Choosing N-representability conditions beyond P, Q and G: 5 electrons in 6 orbitals of Fe(CN)₄⁻

Fe(CN)₄⁻, tetrahedral at the metal. Bond lengths in Å: C4–N5 1.17. We keep 5 electrons in 6 atom-centred combinations of ROHF/6-31G orbitals of the doublet, and freeze the other 74. They are 1 = d(Fe), 2 = p(C4), 3 = p(N5), 4 = dyz(Fe), 5 = dxy(Fe), 6 = dxz(Fe).

H = Σ h_pq E_pq + ½ Σ (pq|rs)(E_pq E_rs − δ_qr E_ps), where E_pq = a_p†a_q + b_p†b_q, and a and b annihilate up and down electrons. Our bounds are for this finite model, defined by these rounded integrals, with h_pq = h_qp, (pq|rs) = (qp|rs) = (rs|pq) and all others zero. Repulsion integrals under 2 were replaced by their mean field. All energies are in millihartree.
h11 = −2787, h22 = −1397, h33 = −1228, h44 = −2569, h55 = −2531, h66 = −2532, h12 = −3, h13 = −4, h14 = 8, h15 = −2, h16 = −2, h23 = −173, h24 = −15, h25 = 8, h26 = 8, h34 = 7, h35 = −3, h36 = −3, h45 = −11, h46 = −11, h56 = −16
(11|11) = 941, (11|22) = 265, (11|33) = 167, (11|44) = 821, (11|55) = 810, (11|66) = 810, (22|22) = 623, (22|33) = 366, (22|44) = 263, (22|55) = 268, (22|66) = 267, (33|33) = 744, (33|44) = 168, (33|55) = 170, (33|66) = 170, (44|44) = 858, (44|55) = 759, (44|66) = 759, (55|55) = 780, (55|66) = 726, (66|66) = 780
(14|14) = 40, (15|15) = 22, (16|16) = 22, (23|23) = 6, (24|24) = 2, (25|25) = 3, (26|26) = 3, (45|45) = 32, (46|46) = 32, (56|56) = 31
(11|12) = 19, (11|23) = −5, (11|24) = −9, (11|25) = 4, (11|26) = 4, (22|12) = −4, (22|14) = −6, (22|15) = 2, (22|16) = 2, (22|23) = −11, (22|45) = 8, (22|46) = 8, (22|56) = 13, (33|14) = −2, (33|23) = −17, (33|45) = 4, (33|46) = 4, (33|56) = 5, (44|12) = 16, (44|23) = −5, (44|24) = −10, (44|25) = 3, (44|26) = 3, (55|12) = 15, (55|23) = −5, (55|24) = −8, (55|25) = 4, (55|26) = 4, (66|12) = 15, (66|23) = −5, (66|24) = −8, (66|25) = 4, (66|26) = 4
(14|56) = −16, (15|46) = 8, (16|45) = 8, (24|25) = 2, (24|26) = 2, (25|26) = 3

How cheaply can we bound the energy E of the lowest doublet to within 0.7? The variational 2-RDM (two-electron reduced density matrix) lower bound, or bootstrap, is a semidefinite program. Its unknowns are the one- and two-body moments (expectation values), and it minimizes ⟨H⟩ under conditions that the true state meets. The moments that it finds, the minimizer, need not be those of any state. They can be taken real, and averaged over spin rotations. For an open shell, averaging over rotations makes the program smaller but the bound weaker. We start with the sum rules ⟨N⟩ = 5, ⟨E_pq N⟩ = 5⟨E_pq⟩ and ⟨S²⟩ = ¾, and with ⟨O†O⟩ ≥ 0 for every O that removes two electrons (the P condition), adds two (Q) or moves one (G). At each step we try further conditions, going on to larger ones, up to a limit, if none gains much. We shortlist them by their results, and from that list keep the cheapest that meets the target, or else the cheapest that gains at least two thirds as much as the best.

For orbital 1, say, α1 = a1†a1, β1 = b1†b1, α1′ = 1 − α1, n1 = E11, m1 = 2 − n1, q1 = n1 − 1, S1 is its spin, and s1 projects on single occupation. A configuration lists the number of electrons in each orbital. The upper bound comes from a trial state, here the lowest doublet eigenvector, at −6846.16. Its main configurations, with their weights rounded down, are 211100 65.9%, 202100 19.2%, 220100 12.1%, 011102 0.36%, 011120 0.35%, 111011 0.24%. Numbers are computed in floating point unless they are called proved. Proved bounds are rounded outwards. Unproved energies and gains can be off by 1 in their last digit, as we round them so that they add up. Working uses the printed numbers, an expectation value given without working uses the unrounded moments, and a 0 may be a small number rounded.

Step 1. P, Q and G give −6851.31, which leaves a gap of 5.15. We show a few of the moments, rounded, in units of 10⁻⁴. We mostly pick ones that differ a lot from the trial state's, or that a test below depends on.
moment | meaning | trial state | minimizer
m1 | holes in d(Fe) | 272 | 1209
n6 | electrons in dxz(Fe) | 176 | 998
m1n5 | holes in d(Fe) times electrons in dxy(Fe) | 249 | 1550
m1q4 | holes in d(Fe) times excess electrons in dyz(Fe) | −34 | −622
q4n5 | excess electrons in dyz(Fe) times electrons in dxy(Fe) | −42 | −647
E41² | a pair from d(Fe) to dyz(Fe) | −3 | −721
E61E54 | electrons from d(Fe) to dxz(Fe) and from dyz(Fe) to dxy(Fe) | −416 | −1141
Against the trial state, the minimizer changes the terms of H that move no electrons by +4.2. Among the others, it saves most on moving a pair from d(Fe) to dyz(Fe) (−2.9), then two electrons from d(Fe) and dyz(Fe) to dxy(Fe) and dxz(Fe) (−2.3), then a pair from d(Fe) to dxy(Fe) (−2.0).

To find the numbered tests, we scan thousands of simple inequalities at the minimizer, and pick a few that it breaks, favouring short ones with a large estimated gain.

(1) X = α2 + α3 + α4 + α5 + β5 − α1′ − 1 takes integer values, so X(X − 1) ≥ 0.
⟨½X(X − 1)⟩ = ⟨1 + 2 α1′ − α2 − α3 − α4 − α5 − β5 − α1′α2 − α1′α3 − α1′α4 − α1′α5 − α1′β5 + α2α3 + α2α4 + α2α5 + α2β5 + α3α4 + α3α5 + α3β5 + α4α5 + α4β5 + α5β5⟩ = 10000 + 2(605) − 4592 − 5333 − 4711 − 470 − 470 − 243 − 311 − 133 − 366 − 409 + 19 + 2080 + 170 + 177 + 2416 + 209 + 256 + 97 + 49 + 148 = −207, which is impossible. The trial state gives 64. Mixing in 207/271 ≈ 76% of the trial state would repair it, so alone it can close at most that much of the gap.

(2) An orbital that is empty or doubly occupied acts as a spin ½ (Anderson's pseudospin), which adding a pair flips. W = ¼[(n1 − 1)(n4 − 1) − (E14² + E41²)] is a product of the pseudospins of d(Fe) and dyz(Fe). It is ¼ or −¾ if neither is singly occupied, and otherwise 0. So W ≤ ¼(1 − s4).
⟨¼(1 − s4) − W⟩ = ⟨¼ − ¼ q4 − ¼ s4 + ¼ m1q4 + ½ E41²⟩ = 2500 − ¼(−579) − ¼(9354) + ¼(−622) + ½(−721) ≈ −210, which is impossible. The trial state gives 21.9.

Erdahl's T1 condition is ⟨O†O + OO†⟩ ≥ 0 for any sum O of products of three annihilators. The three-body terms cancel. T2 is like T1, but for products of a creator followed by two annihilators. Braces limit O to some orbitals. Three sets in braces give the orbitals for each of O's three factors. Doublet or quartet limits O to that spin. We can ask that a few orbitals have a positive reduced density matrix, with only the electron numbers and spins that the other orbitals can complete. Its higher moments are new unknowns, shared with any other condition on those orbitals.
A condition's cost is its number of Lagrange multipliers: one for an equation or inequality, and r(r + 1)/2 for each spin block with r rows, which makes 2034 for P, Q and G. Its least eigenvalue is that of its matrix at the current minimizer, in the moments' units, with a row for each distinct product of operators. Its gain is the rise in the bound when we add it and solve again. A density matrix has a row for each allowed state. Higher moments are chosen to make the least eigenvalue as large as possible, even where kept conditions share them.
To search for good orbitals for a type of condition, we estimate the gains of many choices, solve with up to three of the most promising, and list the best. Other candidates may just take the orbitals of a numbered test. In all we solve with 12 conditions, and list 7.
condition | cost | least eigenvalue | gain
(1) alone | 1 | – | 0.43
(2) alone | 1 | – | 0.58
density matrix of {1,4} | 15 | −107 | 0.78
(2) for every choice of orbitals | 30 | – | 0.58
T2 on {1,4} | 39 | −371 | 0.61
T2 on {5,6}†{5,6}{2,5,6} | 157 | −194 | 0.49
doublet T1 on {1,5}{1,4,6}{4,5,6} | 171 | −292 | 2.63
We keep doublet T1 on {1,5}{1,4,6}{4,5,6}, and the gap falls to 2.52.

Step 2.
moment | meaning | trial state | minimizer
n5 | electrons in dxy(Fe) | 171 | 677
S3·S4 | spin correlation of p(N5) and dyz(Fe) | 50 | −290
S4·S6 | spin correlation of dyz(Fe) and dxz(Fe) | 2 | 77
S5·S6 | spin correlation of dxy(Fe) and dxz(Fe) | −27 | 45
E42 | an electron from p(C4) to dyz(Fe) | 673 | 879

(3) While dxz(Fe) holds one electron, the other orbitals have spin 0 or 1, to make ½ in all. Then S6·S = ½(S² + S6² − (S − S6)²) is ¾ or −¼. So S6·S ≤ ¾ s6.
⟨S6·S⟩ = ⟨¾ s6 + S1·S6 + S2·S6 + S3·S6 + S4·S6 + S5·S6⟩ = ¾(392) + 68 + (−8) + (−62) + 77 + 45 = 414
⟨¾ s6 − S6·S⟩ = ¾(392) − 414 = −120, which is impossible. The trial state gives 42. So alone it can close at most 120/162 ≈ 74% of the gap.

(4) X = α2 + α3 + α4 − β2 − β3 takes integer values, so X(X − 1) ≥ 0.
⟨½X(X − 1)⟩ = ⟨β2 + β3 − α2β2 + α2α3 − β2α3 − α2β3 + β2β3 + α2α4 − β2α4 − α3β3 + α3α4 − β3α4⟩ = 4593 + 5333 − 1234 + 21 − 3331 − 3331 + 21 + 2115 − 2304 − 1927 + 2468 − 2661 = −237, which is impossible. The trial state gives 55.

T2′ extends T2 by letting each of its two squares add its own single annihilators, on any of the same orbitals, to O. The Brillouin conditions are ⟨[H, E_pq]⟩ = 0, which holds in any eigenstate.
We solve with 33 conditions, and list 12. From a long list like this one we also drop some at random, but never the best of all.
condition | cost | least eigenvalue | gain
(3) alone | 1 | – | 0.08
density matrix of {1,4} | 15 | −7.4 | 0.06
Brillouin conditions | 15 | – | 0.03
(4) for every choice of orbitals | 60 | – | 0.13
density matrix of {2,3,4} | 104 | −9.5 | 0.34
density matrix of {1,4,5} | 104 | −3.3 | 0.36
T1 on {1,2,3,4} | 220 | −144 | 0.37
T1 on {1,2}{3,4}{2,3,6} | 246 | −148 | 0.35
quartet T2 on {2,3,4,5,6}†{1,3,4}{2,3,4} | 465 | −163 | 0.41
T2′ on {2,3,4} | 606 | −152 | 0.29
density matrix of {1,2,3,4} | 846 | −4.0 | 0.95
T1 on {1,2,3,4,5} | 875 | −153 | 0.45
The last addition has cut the gain of the density matrix of {1,4} from 0.78 to 0.06. We keep the density matrix of {1,2,3,4}, and the gap falls to 1.57.

Step 3.
moment | meaning | trial state | minimizer
q4 | excess electrons in dyz(Fe) | −32 | −236
s4 | dyz(Fe) singly occupied | 9905 | 9687
m1n5 | holes in d(Fe) times electrons in dxy(Fe) | 249 | 469
m1n6 | holes in d(Fe) times electrons in dxz(Fe) | 257 | 464
E51² | a pair from d(Fe) to dxy(Fe) | −1432 | −1796

(5) This tests the amplitude for moving a pair from dxy(Fe) to dxz(Fe) with the T1 operators u = a1a6b6, v = a1a5b5, w = a2a5b5 and x = a2a6b6, writing (u,v) for ⟨u†v + vu†⟩.
(u,u) = ⟨α1α6β6 + α1′α6′β6′⟩ = ⟨α1′ − α1′α6 − α1′β6 + α6β6⟩ = 203 − 113 − 119 + 90 = 61
(v,v) = ⟨α1α5β5 + α1′α5′β5′⟩ = ⟨α1′ − α1′α5 − α1′β5 + α5β5⟩ = 203 − 115 − 120 + 102 = 70
(w,w) = ⟨α2α5β5 + α2′α5′β5′⟩ = ⟨1 − α2 − α5 − β5 + α2α5 + α2β5 + α5β5⟩ = 10000 − 4612 − 187 − 187 + 71 + 74 + 102 = 5261
(x,x) = ⟨α2α6β6 + α2′α6′β6′⟩ = ⟨1 − α2 − α6 − β6 + α2α6 + α2β6 + α6β6⟩ = 10000 − 4612 − 172 − 172 + 64 + 68 + 90 = 5266
(u,v) = ⟨a6†b6†b5a5⟩ = 65
(u,w) = 0
(u,x) = ⟨−a2†a1 + a2†a1α6 + a2†a1β6⟩ = −(−251) + (−8) + (−13) = 230
(v,w) = ⟨−a2†a1 + a2†a1α5 + a2†a1β5⟩ = −(−251) + (−8) + (−13) = 230
(v,x) = 0
(w,x) = ⟨a6†b6†b5a5⟩ = 65
For O = 20u − 19v + w − x, (O,O) = 400(61) + 361(70) + 5261 + 5266 − 760(65) + 40(0) − 40(230) − 38(230) + 38(0) − 2(65) = −7273, which is impossible. The trial state gives 1464.

Three-positivity is ⟨O†O⟩ ≥ 0 for every O with terms of degree one and three, with the three-body moments as new unknowns.
We solve with 13 conditions, and list 6.
condition | cost | least eigenvalue | gain
(5) with any coefficients | 10 | −9.3 | 0.04
density matrix of {1,5,6} | 104 | −1.8 | 0.09
quartet T1 | 210 | −20 | 0.12
T2 on {1,2,3} | 423 | 7.4 | 0.00
doublet T1 on {1,4,5}{1,4,5,6}{2,4,5,6} | 630 | −39 | 0.37
three-positivity on {1,5,6} | 1094 | −5.5 | 0.05
We keep doublet T1 on {1,4,5}{1,4,5,6}{2,4,5,6}, and the gap falls to 1.20.

Step 4.
moment | meaning | trial state | minimizer
n6 | electrons in dxz(Fe) | 176 | 345
q4 | excess electrons in dyz(Fe) | −32 | −219
s4 | dyz(Fe) singly occupied | 9905 | 9712
E51² | a pair from d(Fe) to dxy(Fe) | −1432 | −1714
E61² | a pair from d(Fe) to dxz(Fe) | −1458 | −1731
Against the trial state, the minimizer changes the terms of H that move no electrons by +1.26. Among the others, it saves most on moving a pair from d(Fe) to dxy(Fe) (−0.62), then a pair from d(Fe) to dxz(Fe) (−0.60), then an electron from p(C4) to dyz(Fe) (−0.35).

We solve with 16 conditions, and list 10.
condition | cost | least eigenvalue | gain
Brillouin conditions | 15 | – | 0.01
quartet T1 | 210 | −18 | 0.10
T2 on {1,2,3,4,5,6}†{2}{3,4} | 378 | −4.8 | 0.00
T2 on {1,2,3} | 423 | 7.5 | 0.00
doublet T1 on {2,3}{2,3,5,6}{2,4,5,6} | 465 | −25 | 0.08
T1 on {5,6}{2,3,6}{2,3,4,5} | 480 | −12 | 0.10
quartet T2 on {1,2,4}†{1,3,4,5,6}{2,3,4,5,6} | 1035 | −13 | 0.13
density matrices of {1,2,5,6} and {1,4,5,6} | 1692 | −1.4 | 0.91
doublet T1 | 2485 | −34 | 0.31
all of T1 | 2695 | −34 | 0.35
We keep the density matrices of {1,2,5,6} and {1,4,5,6}, and the gap falls to 0.29.

These four additions cost 3339, and meet the target. Leaving out each addition in turn would lose 0.00, 0.33, 0.00 and 0.91. So the density matrix of {1,2,3,4}, the costliest that the target can spare, could now be dropped, which would save 846 and leave a gap of 0.62. For comparison, P, Q and G would leave 1.23 with all of T1 at a cost of 2695, or 0.16 with all of T2′ at a cost of 30201.

For the member of the multiplet with Sz = S, which S₊ annihilates, instead of the average over rotations, P, Q and G alone would cost 5772 and leave an energy gap of 2.15.

For the conditions that we kept, the Lagrange multipliers write H as a constant plus terms with nonnegative expectation values (a sum-of-squares certificate, too long to print). Rounding them and the trial state, checking in exact arithmetic and rounding the result outwards proves −6846.45 ≤ E ≤ −6846.16.
Evaluating the certificate in the trial state shows where the remaining gap is, rounded so as to add up: 0.02 in P, 0.02 in Q, 0.13 in G, 0.03 in the density matrix of {1,2,3,4} and 0.09 in the density matrices of {1,2,5,6} and {1,4,5,6}. The other conditions have under 0.01 each.